Particular solutions in a convex pentagon

The vertices are A(0, 0), B(3, 2), C(4, 3), D(6, 6) and E(0, 4), anticlockwise. Enclose the lowest eigenvalues of the continuum −∇² with hard walls.

Bounds are rounded outwards (lower ones down, upper ones up), and the relative error ε is rounded up.

In polar coordinates about a corner, with θ = 0 on the next side and continuous across the polygon, write [ν] = J_ν(1.28r) sin νθ. If ν is a multiple of 180°/angle, this vanishes on both adjacent sides. The sum u of the terms below solves −∇²u = 1.28²u exactly, and is fitted to be small on the walls. Every fit starts from an accurate finite-element estimate of the level.

corner | angle | terms | r, θ at (2, 3) | value there
A | 56.31° | −2.06[3.197] | 3.606, 22.6° | −0.830
B | 168.69° | 0.47[1.067] + 0.32[2.134] − 0.85[3.201] + 1.17[5.335] | 1.414, 90.0° | 0.313
C | 168.69° | 0.36[1.067] − 1.16[2.134] + 0.73[3.201] − 0.2[4.268] − 0.91[5.335] | 2.000, 123.7° | 0.713
D | 37.87° | −1.53[4.752] | 5.000, 18.4° | −0.573
E | 108.43° | 2.57[1.660] − 1.13[3.320] + 0.01[4.980] | 2.236, 63.4° | 1.377

side | u at its midpoint, corner by corner | proved bound on its size along the side
AB | 0.1725 + 0.0313 − 0.2012 = 0.0026 | 0.015
BC | −0.0647 − 0.0821 + 0.1634 = 0.0166 | 0.018
CD | 0.2515 − 0.0289 − 0.2165 = 0.0061 | 0.013
DE | 0.4281 − 0.1334 − 0.2954 = −0.0007 | 0.017
EA | −0.4383 + 0.1951 + 0.2455 = 0.0023 | 0.0062

On the disc of radius 1.35 about (2, 3), the angular mean of u is 1.000 J₀(1.28r), whose square integrates to 1.000²π×1.35²(J₀² + J₁²), with J₀ = 0.382 and J₁ = 0.579 at the rim. So ‖u‖ ≥ 1.65. Then ε = (wall maximum)√area/‖u‖ ≤ 0.018√15.5/1.65 ≤ 0.043, and Moler–Payne puts a level between 1.28²/(1 ± ε), in [1.57, 1.72]. It is λ₁, since finite elements prove λ₂ ≥ 2.95. Longer sums, with the wavenumber refitted, give:

terms | relative error ε | lower | upper | time
16 | 0.022 | 1.612 | 1.686 | 0.2 s
24 | 0.0032 | 1.644 | 1.656 | 0.2 s
32 | 0.00016 | 1.64945 | 1.64999 | 0.3 s
40 | 1.9×10⁻⁵ | 1.649692 | 1.649756 | 0.3 s
48 | 4.1×10⁻⁶ | 1.649717 | 1.649731 | 0.3 s

With one corner left out and all 32 terms placed at the others, ε is 0.023 without B (ν = 1.067), 0.018 without C (ν = 1.067), 0.0094 without E (ν = 1.660), 0.00027 without A (ν = 3.197) and 0.00027 without D (ν = 4.752).

Higher levels are enclosed in the same way, and numbered by finite-element bounds on their neighbours.

level | the one before ≤ | the next ≥ | ε, 48 terms | enclosure
2 | 1.65 | 4.49 | 7.7×10⁻⁶ | 2.983572 to 2.983619
3 | 2.99 | 5.05 | 1.8×10⁻⁵ | 4.54726 to 4.54743
4 | 4.55 | 6.36 | 1.3×10⁻⁵ | 5.12240 to 5.12254